Whole electrons as constraints: thiirene (C₂H₂S) as the C1–H1 bond stretches, (6e, 6o)

The model geometry is planar C2v, with these bond lengths in Å: C1–C2 1.28; each C–S 1.84; C1–H1, C2–H2 1.08. Angle: H1–C1–C2 152°. From there C1–H1 is set to r = 1.08, 2.2, 2.7 and 3.5 Å, the pieces moving rigidly. At each point H is the Coulomb Hamiltonian of 6 electrons in the 6 active orbitals of a ¹A′ CASSCF/cc-pVDZ solution, with 12 inner orbitals (10 a′, 2 a″) kept full. This finite model is defined by its integrals in double precision, and its lower bounds say nothing about the continuum.

The active orbitals are rotated to diagonalize their Löwdin population on one side of the bond, A (C1, C2, S and H2), assigned to A if that exceeds ½, and made natural within each side. At 3.5 Å, A has orbitals 1, 2, 3, 4 and 5 of these (Cs labels):
1 (a′): σ(C1–S); S 3p 49%, C1 2p 31%
2 (a″): π(C1–C2); C2 2p 50%, C1 2p 47%
3 (a′): on C1; C1 2p 54%, C1 2s 27%
4 (a″): π*(C1–C2); C1 2p 52%, C2 2p 48%
5 (a′): σ*(C1–S); C1 2p 47%, S 3p 37%
6 (a′): H1 1s

E(r) is H's lowest singlet eigenvalue, in millihartree (mEh) from −474.398 hartree, and the stretching energy is E(3.5 Å) − E(1.08 Å). Do the density-matrix lower bounds share out fractions of an electron, and what does it buy to forbid that?

Energy bounds are rounded outwards (lower ones down, upper ones up). The gaps and percentages that follow come from the printed numbers.

⟨H⟩ is linear in the one- and two-electron density matrices (the moments), so its minimum under conditions that every state obeys is a lower bound, here certified in interval arithmetic. The minimizing moments are called the optimum. With annihilators a, occupations n = a†a and their total N, ⟨B†B⟩ ≥ 0 for any linear combination B of monomials aa (D), a†a† (Q) or a†a (G). For aaa (T1) or a†aa (T2), the three-electron terms cancel in ⟨B†B + BB†⟩ ≥ 0. The moments are spin-invariant, and obey the sum rules ⟨X(N − 6)⟩ = ⟨XS_z⟩ = 0 for X = 1 or a†a.

A count K, meaning a sum of occupations with integer coefficients, has integer eigenvalues, so ⟨(K − j)(K − j − 1)⟩ ≥ 0 for every whole j. This cut is linear in the moments. It says that if ⟨K⟩ has the fractional part f, then K's variance is at least f(1 − f), where G only asks for 0.

Full CI gives a numerically exact trial state Ψ, and a stretching energy of 177.409 mEh. Each lower bound below is followed by its gap to the trial energy, as a share of that. N_A counts the active electrons on A, and is listed by its mean and variance (rounded and uncertified).
r | E ≤ | N_A in Ψ | E ≥ by DQG | its N_A | E ≥ by DQG+T1+T2 | its N_A
1.08 Å | 0.041 | 5.099, 0.413 | −6.25 (3.5%) | 5.100, 0.401 | −0.220 (0.15%) | 5.099, 0.412
2.2 Å | 147.474 | 5.024, 0.144 | 137.34 (5.7%) | 5.026, 0.140 | 146.951 (0.29%) | 5.024, 0.144
2.7 Å | 170.342 | 5.003, 0.044 | 159.03 (6.4%) | 5.003, 0.044 | 169.813 (0.30%) | 5.003, 0.044
3.5 Å | 177.450 | 5.000, 0.004 | 166.07 (6.4%) | 4.999, 0.005 | 176.959 (0.28%) | 5.000, 0.004
At 3.5 Å neither optimum clearly breaks the cut for N_A, but other counts can still be too sharp.

At 3.5 Å, Ψ has the leading weights |221001⟩ 0.915, |201201⟩ 0.036, |211101⟩ 0.014, |021021⟩ 0.012 (digits are occupations), and the mean occupations 1.95, 1.90, 1.01, 0.10, 0.04, 1.00. The DQG optimum has 1.94, 1.87, 1.03, 0.11, 0.05, 1.00. A search over coefficients 0 and ±1 now adds, at first one at a time, cuts that are violated by over 0.001 (n with no arrow counts both spins). Each line describes the optimum under the cuts above it, only the first few are shown, and a sum marked ≈ was taken before rounding. From DQG, each line's cut is the best of up to six tried.

From DQG, where E ≥ 166.07:
K = n₁↑ + n₂ + n₄ has the mean 0.971 + 1.869 + 0.108 ≈ 2.948 and, from its terms' variances and covariances, the variance 0.028 + 0.201 + 0.201 + 2(0.015 − 0.019 − 0.198) ≈ 0.025, below 0.948×0.052 = 0.049 (in Ψ, 2.978 and 0.025). Imposing ⟨(K − 2)(K − 3)⟩ ≥ 0 gives E ≥ 166.55, with 4.2% of the gap closed.
K = n₂ + n₄↑ + n₆ has the mean 2.929 and the variance 0.046, below 0.929×0.071 = 0.066 (in Ψ, 2.952 and 0.052). Imposing ⟨(K − 2)(K − 3)⟩ ≥ 0 gives E ≥ 166.85, with 6.9% of the gap closed so far.
K = n₁↓ + n₂↓ + n₆↓ − n₁↑ − n₂↑ has the mean 0.501 and the variance 0.235, below 0.501×0.499 = 0.250 (in Ψ, 0.500 and 0.259). Imposing ⟨K(K − 1)⟩ ≥ 0 gives E ≥ 167.23, with 10% of the gap closed so far.
K = n₁↑ + n₄↓ + n₅↑ + n₆↑ − n₁↓ − n₄↑ − n₅↓ has the mean 0.501 and the variance 0.236, below 0.501×0.499 = 0.250 (in Ψ, 0.500 and 0.297). Imposing ⟨K(K − 1)⟩ ≥ 0 gives E ≥ 167.32, with 11% of the gap closed so far.
K = n₁↑ + n₂ + n₄↓ + n₅↑ has the mean 2.9326 and the variance 0.0571, below 0.9326×0.0674 = 0.0629 (in Ψ, 2.9467 and 0.0566). Imposing ⟨(K − 2)(K − 3)⟩ ≥ 0 gives E ≥ 167.37, with 11% of the gap closed so far.

At 2.2 Å, the orbitals are 1 [σ(C1–S), a′], 2 [π(C1–C2), a″], 3 [on C1, a′], 4 [π*(C1–C2), a″], 5 [σ*(C1–S), a′] and 6 [H1 1s, a′], with the first 5 on A. Ψ has the leading weights |221001⟩ 0.790, |222000⟩ 0.079, |220002⟩ 0.055, |201201⟩ 0.031, and the mean occupations 1.95, 1.91, 1.03, 0.09, 0.04, 0.98. The DQG optimum has 1.94, 1.88, 1.04, 0.11, 0.05, 0.97.

From DQG, where E ≥ 137.34:
K = n₁↑ + n₂ + n₄ has the mean 2.961 and the variance 0.019, below 0.961×0.039 = 0.037 (in Ψ, 2.977 and 0.024). Imposing ⟨(K − 2)(K − 3)⟩ ≥ 0 gives E ≥ 137.78, with 4.3% of the gap closed.
K = n₂ + n₄↑ has the mean 1.9407 and the variance 0.0494, below 0.9407×0.0593 = 0.0558 (in Ψ, 1.9538 and 0.0455). Imposing ⟨(K − 1)(K − 2)⟩ ≥ 0 gives E ≥ 137.91, with 5.6% of the gap closed so far.
K = n₁↑ + n₂↑ + n₄↓ has the mean 1.9688 and the variance 0.0274, below 0.9688×0.0312 = 0.0302 (in Ψ, 1.9769 and 0.0293). Imposing ⟨(K − 1)(K − 2)⟩ ≥ 0 gives E ≥ 137.99, with 6.4% of the gap closed so far.
K = n₁↑ + n₅↑ + n₆↑ − n₁↓ − n₅↓ has the mean 0.4865 and the variance 0.2473, below 0.4865×0.5135 = 0.2498 (in Ψ, 0.4879 and 0.2566). Imposing ⟨K(K − 1)⟩ ≥ 0 gives E ≥ 138.02, with 6.7% of the gap closed so far.

The lower bounds after up to 28 such cuts each (at most 12 a round), with the share of each gap that the cut for N_A alone closes, and that all of them close (– if the search found none violated by over 0.001 at the start, or there was no gap):
r | DQG and cuts | N_A alone | all cuts | DQG+T1+T2 and cuts | N_A alone | all cuts
1.08 Å | −6.11 (3.5%) | – | 2.2% | −0.220 (0.15%) | – | –
2.2 Å | 138.12 (5.3%) | – | 7.7% | 146.951 (0.29%) | – | –
2.7 Å | 160.24 (5.7%) | – | 11% | 169.813 (0.30%) | – | –
3.5 Å | 167.45 (5.6%) | – | 12% | 176.959 (0.28%) | – | –

At 3.5 Å, DQG with cuts (6.9 s, the whole search included) is still looser than DQG+T1+T2 without (1.1 s). In this orbital space the stretching energy is at least 166.07 − 0.041 = 166.029 mEh by DQG, and at least 176.959 − 0.041 = 176.918 by DQG+T1+T2.